A sum of squares for a Heisenberg magnet on an open chain of nine sites

Site i has spin sᵢ and spin vector Sᵢ (ħ = 1). Enclose the lowest eigenvalue E₀ of
  (a) H = 5S₁·S₂ + 3S₂·S₃ + 5S₃·S₄ + 3S₄·S₅ + 3S₅·S₆ + 5S₆·S₇ + 3S₇·S₈ + 5S₈·S₉, with all spins 1/2
  (b) H = 3S₁·S₂ + S₂·S₃ + 2S₃·S₄ + S₄·S₅ + S₅·S₆ + 2S₆·S₇ + S₇·S₈ + 3S₈·S₉, with all spins 1/2
  (c) H = 3S₁·S₂ + S₂·S₃ + 2S₃·S₄ + 2S₄·S₅ + 2S₅·S₆ + 2S₆·S₇ + S₇·S₈ + 3S₈·S₉, with all spins 1/2

Bounds are rounded outwards (lower ones down, upper ones up). Percentages come from the rounded numbers as printed.

(a) The aim is to write the energy as a constant plus squares A†A, whose means cannot be negative. Write [i j] for 4Sᵢ·Sⱼ. For spins ½, [i j]² = 3 − 2[i j] and [i j][j k] + [j k][i j] = 2[i k]. H is unchanged by the site permutation (1 9)(2 8)(3 7)(4 6). Average the ground state over the group that this generates, and write ≃ between operators that then have equal means. Let K = 4H ≃ 10[1 2] + 6[2 3] + 10[3 4] + 6[4 5], and take
  A₁ = 7 + 2[1 2] + [2 3]
    A₁² = 64 + 20[1 2] + 12[2 3] + 4[1 3]
  A₂ = 9 + 4[3 4] + 10[3 5] + 7[4 5]
    A₂² = 576 + 180[3 4] + 36[3 5] + 108[4 5]
Let W = 9A₁² + A₂², and compare it with the energy term by term:
operator | coefficient in W | in 18K
[1 2] | 9·20 = 180 | 180
[2 3] | 9·12 = 108 | 108
[3 4] | 180 | 180
[4 5] | 108 | 108
[1 3] | 9·4 = 36 | 0
[3 5] | 36 | 0
1 | 9·64 + 576 = 1152 | 0
So 18K ≃ W − 1152 − 36[1 3] − 36[3 5]. As ⟨W⟩ ≥ 0 and each bracket is −3 or 1, 4E₀ ≥ (−1152 − 36 − 36)/18 = −68.

For an upper bound, take −a + 2b − c, where a = (1,2)(3,4)(5,6)(8,9), b = (1,2)(3,4)(6,7)(8,9), c = (1,2)(4,5)(6,7)(8,9) are products of singlets (↑↓ − ↓↑)/√2, with the free spin up. Between two of them, Sᵢ·Sⱼ is −3/4 or 3/4 times the overlap if their bonds link i to j in an odd or even number of steps, and otherwise 0. So
  ⟨a|H|a⟩ = (3/4)(−5 − 5 − 3 − 5) = −27/2
  ⟨a|b⟩ = −1/2, ⟨a|H|b⟩ = (−3/8)(−5 − 5 − 3 − 5 − 5) = 69/8
  ⟨a|c⟩ = 1/4, ⟨a|H|c⟩ = (3/16)(−5 − 5 − 3 − 3 − 5 − 5) = −39/8
  ⟨b|H|b⟩ = (3/4)(−5 − 5 − 5 − 5) = −15
  ⟨b|c⟩ = −1/2, ⟨b|H|c⟩ = (−3/8)(−5 − 5 − 3 − 5 − 5) = 69/8
  ⟨c|H|c⟩ = (3/4)(−5 − 3 − 5 − 5) = −27/2
and ⟨H⟩ = [−27/2 − 4·(69/8) + 2·(−39/8) + 4·(−15) − 4·(69/8) − 27/2]/[1 − 4·(−1/2) + 2·(1/4) + 4 − 4·(−1/2) + 1] = −221/14 ≤ −15.7857.

Hence −17 ≤ E₀ ≤ −15.7857, a gap of 7.7% of the trial energy's depth below the spectrum's mean (at 0). Numerically (uncertified) E₀ ≈ −16.2539, so the lower bound has 61% of the slack.

(b) Average as before. Let K = 4H ≃ 6[1 2] + 2[2 3] + 4[3 4] + 2[4 5], and take
  A₁ = 13 + 4[1 2] + [2 3]
    A₁² = 220 + 72[1 2] + 24[2 3] + 8[1 3]
  A₂ = 7 + [5 6] + 2[6 7]
    A₂² = 64 + 12[5 6] + 20[6 7] + 4[5 7] ≃ 64 + 12[4 5] + 20[3 4] + 4[3 5]
Let W = A₁² + 2A₂²:
operator | in W | in 12K
[1 2] | 72 | 72
[2 3] | 24 | 24
[3 4] | 2·20 = 40 | 48
[4 5] | 2·12 = 24 | 24
[1 3] | 8 | 0
[3 5] | 2·4 = 8 | 0
1 | 220 + 2·64 = 348 | 0
So 12K ≃ W − 348 + 8[3 4] − 8[1 3] − 8[3 5]. Thus 4E₀ ≥ (−348 − 24 − 8 − 8)/12 = −97/3 ≥ −32.3334.

For an upper bound, take −a + 2b − c, where a = (1,2)(3,4)(5,6)(8,9), b = (1,2)(3,4)(6,7)(8,9), c = (1,2)(4,5)(6,7)(8,9). So
  ⟨a|H|a⟩ = (3/4)(−3 − 2 − 1 − 3) = −27/4
  ⟨a|b⟩ = −1/2, ⟨a|H|b⟩ = (−3/8)(−3 − 2 − 1 − 2 − 3) = 33/8
  ⟨a|c⟩ = 1/4, ⟨a|H|c⟩ = (3/16)(−3 − 2 − 1 − 1 − 2 − 3) = −9/4
  ⟨b|H|b⟩ = (3/4)(−3 − 2 − 2 − 3) = −15/2
  ⟨b|c⟩ = −1/2, ⟨b|H|c⟩ = (−3/8)(−3 − 2 − 1 − 2 − 3) = 33/8
  ⟨c|H|c⟩ = (3/4)(−3 − 1 − 2 − 3) = −27/4
and ⟨H⟩ = [−27/4 − 4·(33/8) + 2·(−9/4) + 4·(−15/2) − 4·(33/8) − 27/4]/[1 − 4·(−1/2) + 2·(1/4) + 4 − 4·(−1/2) + 1] = −54/7 ≤ −7.7142.

Hence −8.0834 ≤ E₀ ≤ −7.7142, a gap of 4.8% of the trial energy's depth below the spectrum's mean (at 0). Numerically E₀ ≈ −7.8099, so the lower bound has 74% of the slack.

(c) Average as before. Let K = 4H ≃ 6[1 2] + 2[2 3] + 4[3 4] + 4[4 5], and take
  A₁ = 13 + 4[1 2] + [2 3]
    A₁² = 220 + 72[1 2] + 24[2 3] + 8[1 3]
  A₂ = 4 + [5 6] + [6 7]
    A₂² = 22 + 6[5 6] + 6[6 7] + 2[5 7] ≃ 22 + 6[4 5] + 6[3 4] + 2[3 5]
Let W = A₁² + 8A₂²:
operator | in W | in 12K
[1 2] | 72 | 72
[2 3] | 24 | 24
[3 4] | 8·6 = 48 | 48
[4 5] | 8·6 = 48 | 48
[1 3] | 8 | 0
[3 5] | 8·2 = 16 | 0
1 | 220 + 8·22 = 396 | 0
So 12K ≃ W − 396 − 8[1 3] − 16[3 5]. Thus 4E₀ ≥ (−396 − 8 − 16)/12 = −35.

For an upper bound, take a + b − c, where a = (1,2)(3,4)(5,6)(8,9), b = (1,2)(4,5)(6,7)(8,9), c = (1,2)(3,4)(6,7)(8,9). So
  ⟨a|H|a⟩ = (3/4)(−3 − 2 − 2 − 3) = −15/2
  ⟨a|b⟩ = 1/4, ⟨a|H|b⟩ = (3/16)(−3 − 2 − 2 − 2 − 2 − 3) = −21/8
  ⟨a|c⟩ = −1/2, ⟨a|H|c⟩ = (−3/8)(−3 − 2 − 2 − 2 − 3) = 9/2
  ⟨b|H|b⟩ = (3/4)(−3 − 2 − 2 − 3) = −15/2
  ⟨b|c⟩ = −1/2, ⟨b|H|c⟩ = (−3/8)(−3 − 2 − 2 − 2 − 3) = 9/2
  ⟨c|H|c⟩ = (3/4)(−3 − 2 − 2 − 3) = −15/2
and ⟨H⟩ = [−15/2 + 2·(−21/8) − 2·(9/2) − 15/2 − 2·(9/2) − 15/2]/[1 + 2·(1/4) − 2·(−1/2) + 1 − 2·(−1/2) + 1] = −183/22 ≤ −8.3181.

Hence −8.75 ≤ E₀ ≤ −8.3181, a gap of 5.2% of the trial energy's depth below the spectrum's mean (at 0). Numerically E₀ ≈ −8.4546, so the lower bound has 68% of the slack.